Ranking eight arrangements of LiHeH⁴⁺ at R = 1.25 bohr

Two electrons (three for doublets and quartets) move in the continuum around fixed charges Z = 3, 2 and 1. In atomic units Ĥ is the sum of h = −∇²/2 − ΣZ/r for each electron and the Coulomb energies among the electrons and among the centres. With R = 1.25, the shapes are:
(a) Li, He and H lie on a line in that order, with spacings R and 5R/4 (C∞v)
(b) H, He and Li lie on a line in that order, with spacings R and 3R/2 (C∞v)
(c) H, Li and He lie on a line in that order, with spacings R and 3R/2 (C∞v)
(d) He, H and Li lie on a line in that order, with spacings R and 3R/2 (C∞v)
(e) He, Li and H lie on a line in that order, with spacings R and 3R/2 (C∞v)
(f) Li, H and He lie on a line in that order, with spacings R and 3R/2 (C∞v)
(g) Li, He and H lie on a line in that order, with spacings R and 3R/2 (C∞v)
(h) H, He and Li lie on a line in that order, with spacings R and 2R (C∞v)
How are their lowest singlets, triplets, doublets and quartets ordered?

Bounds are rounded outwards (lower ones down, upper ones up). Widths come from the printed bounds.

Each shape's own Coulomb energy, and certified bounds on its lowest one-electron levels, are:

shape | centres' energy | lower bounds on the levels of h
(a) | 6/1.25 + 2/1.5625 + 3/2.8125 ≈ 7.147 | 1σ −6.555, 2σ −4.633, 1π −2.823
(b) | 2/1.25 + 6/1.875 + 3/3.125 = 5.76 | 1σ −5.907, 2σ −4.359, 3σ −2.616
(c) | 3/1.25 + 6/1.875 + 2/3.125 = 6.24 | 1σ −6.375, 2σ −3.967, 3σ −2.961
(d) | 2/1.25 + 3/1.875 + 6/3.125 = 5.12 | 1σ −5.691, 2σ −3.901, 3σ −2.888
(e) | 6/1.25 + 3/1.875 + 2/3.125 = 7.04 | 1σ −6.690, 2σ −4.391, 1π −2.839
(f) | 3/1.25 + 2/1.875 + 6/3.125 ≈ 5.387 | 1σ −5.972, 2σ −3.617, 3σ −3.076
(g) | 6/1.25 + 2/1.875 + 3/3.125 ≈ 6.827 | 1σ −6.515, 2σ −4.535, 1π −2.779
(h) | 2/1.25 + 6/2.5 + 3/3.75 = 4.8 | 1σ −5.572, 2σ −4.001, 3σ −2.508

The electrons' repulsion is positive, so filling those levels gives a lower bound, called bare. Bazley's bound restores part of the repulsion, by the Cauchy–Schwarz inequality 1/r₁₂ ≥ (Q r₁₂ Q)⁻¹ on a set Q of orbital pairs. Correlated Gaussians give the upper bound. If that lies below Bazley's bound ρ on the next level of the same symmetry (or a later one, if several are treated together), their residual, weighted by the inverse kinetic energy, gives a third lower bound (Temple and Lehmann). The lowest singlet has no node and so is totally symmetric, while for other spins the lower bounds are taken over every symmetry and Gaussians are tried in the likeliest. The leading configurations' weights are uncertified. Energies below include the centres' own, unrounded. Each enclosure's width is divided by the difference between the table's highest and lowest upper bounds, and braces group overlapping enclosures.

singlet | lowest found | bare | Bazley | best enclosure | width
(a) | ¹Σ⁺ (1σ)² 92% | −5.964 | −4.508 | [−4.3993526, −4.3993179] | 0.0077%
(b) | ¹Σ⁺ (1σ)² 84% | −6.054 | −4.550 | [−4.4198059, −4.4197285] | 0.017%
(c) | ¹Σ⁺ (1σ)² 96% | −6.510 | −4.932 | [−4.7951050, −4.7950760] | 0.0065%
(d) | ¹Σ⁺ (1σ)² 94% | −6.262 | −4.704 | [−4.5437257, −4.5436778] | 0.011%
(e) | ¹Σ⁺ (1σ)² 95% | −6.340 | −4.815 | [−4.6982982, −4.6982741] | 0.0054%
(f) | ¹Σ⁺ (1σ)² 96% | −6.558 | −4.997 | [−4.8481385, −4.8481210] | 0.0039%
(g) | ¹Σ⁺ (1σ)² 93% | −6.204 | −4.735 | [−4.6264865, −4.6264659] | 0.0046%
(h) | ¹Σ⁺ (1σ)² 91% | −6.344 | −4.785 | [−4.6446622, −4.6445892] | 0.016%

So (f) < (c) < (e) < (h) < (g) < (d) < (b) < (a), with (f) the lowest of these by at least 0.0530160. Of 28 comparisons with the upper bounds, the bare bounds settle 0, Bazley's 18 and the best 28. Without the centres' energy the order is (e) < (a) < (g) < (c) < (f) < (b) < (d) < (h).

triplet | lowest found | bare | Bazley | best enclosure | width
(a) | ³Σ⁺ 1σ 2σ 99% | −4.042 | −3.299 | [−3.2805929, −3.2805573] | 0.0032%
(b) | ³Σ⁺ 1σ 2σ over 99% | −4.506 | −3.976 | [−3.9682517, −3.9682242] | 0.0025%
(c) | ³Σ⁺ 1σ 2σ 99% | −4.102 | −3.539 | [−3.5252838, −3.5252342] | 0.0044%
(d) | ³Σ⁺ 1σ 2σ 99% | −4.472 | −4.105 | [−4.0915315, −4.0914932] | 0.0034%
(e) | ³Σ⁺ 1σ 2σ over 99% | −4.041 | −3.270 | [−3.2562023, −3.2561536] | 0.0044%
(f) | ³Σ⁺ 1σ 2σ 96% | −4.203 | −3.819 | [−3.8015719, −3.8015021] | 0.0062%
(g) | ³Σ⁺ 1σ 2σ 99% | −4.224 | −3.472 | [−3.4542186, −3.4541875] | 0.0028%
(h) | ³Σ⁺ 1σ 2σ over 99% | −4.773 | −4.377 | [−4.3736609, −4.3736426] | 0.0016%

So (h) < (d) < (b) < (f) < (c) < (g) < (a) < (e), with (h) the lowest of these by at least 0.2821111. Of 28 comparisons with the upper bounds, the bare bounds settle 7, Bazley's 28 and the best 28. Without the centres' energy the order is (a) < (e) < (g) < (c) < (b) < (d) < (f) < (h).

doublet | lowest found | bare | Bazley | best enclosure | width
(b) | ²Σ⁺ | −10.413 | −7.808 | [−7.64019, −7.63423] | 1.6%
(c) | ²Σ⁺ | −10.477 | −7.777 | [−7.62469, −7.61987] | 1.3%
(g) | ²Σ⁺ | −10.739 | −7.642 | [−7.47349, −7.46394] | 2.6%
(h) | ²Σ⁺ | −10.345 | −7.991 | [−7.83933, −7.83690] | 0.65%

No doublet was sought for (a), (d), (e) or (f). For the others (h) < (b) < (c) < (g), with (h) the lowest of these by at least 0.19671. Of 6 comparisons with the upper bounds, the bare bounds settle 0, Bazley's 3 and the best 6. Without the centres' energy the order is (g) < (c) < (b) < (h).

quartet | lowest found | bare | Bazley | best enclosure | width
(b) | ⁴Σ⁺ | −7.122 | −5.515 | [−5.515, −5.4774] | 4.6%
(c) | ⁴Σ⁺ | −7.063 | −5.416 | [−5.3986, −5.3862] | 1.5%
(g) | ⁴Σ⁺ | −7.003 | −5.033 | [−5.033, −4.9988] | 4.2%
(h) | ⁴Σ⁺ | −7.281 | −5.842 | [−5.842, −5.8195] | 2.7%

No quartet was sought for (a), (d), (e) or (f). For the others (h) < (b) < (c) < (g), with (h) the lowest of these by at least 0.3045. Of 6 comparisons with the upper bounds, the bare bounds settle 0, Bazley's 6 and the best 6. Without the centres' energy the order is (g) < (c) < (b) < (h).